Barta bounds for the odd (1,1) level of charges 4 and −1 in a plane at R = 1.5

An electron in ℝ² has H = −½Δ − 4/r_A + 1/r_B in atomic units, with A and B fixed 1.5 apart. With ξ = (r_A+r_B)/1.5 and η = (r_B−r_A)/1.5, the odd (1,1) state is y f(ξ)g(η), y being the coordinate across the axis, where f has one node and g has one node. We enclose its energy E without any integral.

Bounds are rounded outwards (lower ones down, upper ones up). Gaps come from the printed bounds.

For E = −(8/9)p², 2r_Ar_B(H−E) acts on fg as the sum of
X = −(ξ²−1)∂² − 3ξ∂ + p²(ξ²−1) − 4.5ξ and Y = −(1−η²)∂² + 3η∂ + p²(1−η²) − 7.5η.
X's second eigenvalue α and Y's second β grow with p and cancel at this level, so α + β ≥ 0 at some p proves E ≥ −(8/9)p². Barta's inequality, applied between the nodes, keeps them within the ranges of Xf/f and Yg/g for trial functions with the right numbers of nodes. These ratios have poles unless Xf and Yg vanish at the nodes.

From below, take p = 0.646, t = (ξ−1)/(ξ+1) in [0,1), and f = (ξ+1)^(1.983) e^(−0.646ξ)h(t). Then Xf/f has the term (1.292×3.483 − 4.5)ξ ≥ 0.000036, and the rest is −5.5365 − 4.9238t − [t(1−t)²h″ + (1.5 − 0.618t − 3.466t²)h′]/h. Put h = (t−0.5875)exp(∫v dt) with v = ℓ + (t−0.5875)(−0.086), where ℓ ≈ 0.2970 has the least degree that makes Xf vanish at 0.5875. That makes the rest
−3.5047 − 0.1377t + 0.3428t² − 0.2878t³ + 0.0746t⁴ − 0.0074t⁵,
whose turning and end values are −3.5047 at t = 0, −3.5223 at 0.31, −3.5146 at 0.78 and −3.5202 at 1. Adding the ξ term's 0.000036, α ≥ −3.523.
Put g = (η−0.585)exp(∫v dη) with v = ℓ + (η−0.585)(−0.223 + 0.075η), where ℓ ≈ 1.3340 has the least degree that makes Yg vanish at 0.585. Then Yg/g = 0.4173 − 7.5η − 0.4173η² − (1−η²)(1.8779 − 0.6317η + 0.2909η² − 0.0400η³ + 0.0056η⁴) + 3η(1.4645 − 0.2669η + 0.075η²) − (−5.0068 − 2.5181η + 0.446η² − 0.15η³), the last bracket coming from differentiating the factor (η−0.585). That is
3.5463 + 0.0433η − 0.0770η² − 0.2166η³ + 0.2853η⁴ − 0.0400η⁵ + 0.0056η⁶,
whose turning and end values are 3.9736 at η = −1, 3.5346 at −0.30, 3.5506 at 0.18, 3.5257 at 0.77 and 3.5468 at 1. So β ≥ 3.525, α + β ≥ 0.002, and E ≥ −(8/9)(0.646)² ≥ −0.3710. Here and below, coefficients are shown rounded, but each step and value uses the exact ones.

From above, take p = 0.6415, and f = (ξ+1)^(2.007) e^(−0.6415ξ)h(t). Then Xf/f has the term (1.283×3.507 − 4.5)ξ ≤ −0.000519, and the rest is −5.5855 − 5.0315t − [t(1−t)²h″ + (1.5 − 0.552t − 3.514t²)h′]/h. Put h = (t−0.5925)exp(∫v dt) with v = ℓ + (t−0.5925)(−0.112), where ℓ ≈ 0.3083 has the least degree that makes Xf vanish at 0.5925. That makes the rest
−3.6159 − 0.0792t + 0.3309t² − 0.3784t³ + 0.1090t⁴ − 0.0125t⁵,
whose turning and end values are −3.6159 at t = 0, −3.6215 at 0.16, −3.6128 at 0.58 and −3.6460 at 1. Adding the ξ term's −0.000519, α ≤ −3.613.
Put g = (η−0.585)exp(∫v dη) with v = ℓ + (η−0.585)(−0.242 + 0.135η), where ℓ ≈ 1.3340 has the least degree that makes Yg vanish at 0.585. Then Yg/g = 0.4115 − 7.5η − 0.4115η² − (1−η²)(1.8565 − 0.6773η + 0.5014η² − 0.0867η³ + 0.0182η⁴) + 3η(1.4756 − 0.3210η + 0.135η²) − (−5.0448 − 2.3981η + 0.484η² − 0.27η³)
= 3.5999 + 0.0022η − 0.5034η² + 0.0844η³ + 0.4832η⁴ − 0.0867η⁵ + 0.0182η⁶,
whose turning and end values are 3.5980 at η = −1, 3.4550 at −0.72, 3.5999 at 0.002, 3.4873 at 0.70 and 3.5978 at 1. So β ≤ 3.600, α + β ≤ −0.013, and E ≤ −(8/9)(0.6415)² ≤ −0.3657.

At p = 0.646, α's floor −3.523 becomes −4.28 with the node 0.5875 at 0.5775, −3.93 with the node 0.5875 at 0.5975 and −3.549 without the coefficient −0.086. At p = 0.646, β's floor 3.525 becomes 2.11 with the node 0.585 at 0.535, 2.60 with the node 0.585 at 0.635, 3.02 without the coefficient −0.223 and 3.45 without the coefficient 0.075. Without (ξ+1)^(1.983), Xf/f would fall like −2.562ξ and give no bound.

Tuning p, the nodes and the polynomials in the two exponents, of the listed degrees in t and η, gives these bounds on E. It starts from a fit to the finite-difference results below. The slack is how far the floors lie under α and β at the true p.
degrees | lower | upper | gap/(−E) | slack under α, β | time
1, 1 | −0.394 | −0.302 | 25% | 0.03, 0.5 | 80 ms
1, 2 | −0.375 | −0.349 | 7.0% | 0.03, 0.08 | 90 ms
2, 3 | −0.3705 | −0.3665 | 1.1% | 0.004, 0.02 | 90 ms
2, 4 | −0.3698 | −0.3685 | 0.35% | 0.004, 0.006 | 0.1 s
3, 5 | −0.36934 | −0.36908 | 0.070% | 0.0002, 0.001 | 0.1 s
4, 7 | −0.369273 | −0.369257 | 0.0043% | 2×10⁻⁵, 0.0001 | 0.1 s
5, 9 | −0.36926718 | −0.36926618 | 0.00027% | <10⁻⁶, 8×10⁻⁶ | 0.2 s

Finite differences, uncertified, give E ≈ −0.369267 and α = −β ≈ −3.551, with f vanishing at t ≈ 0.589 and g vanishing at η ≈ 0.586.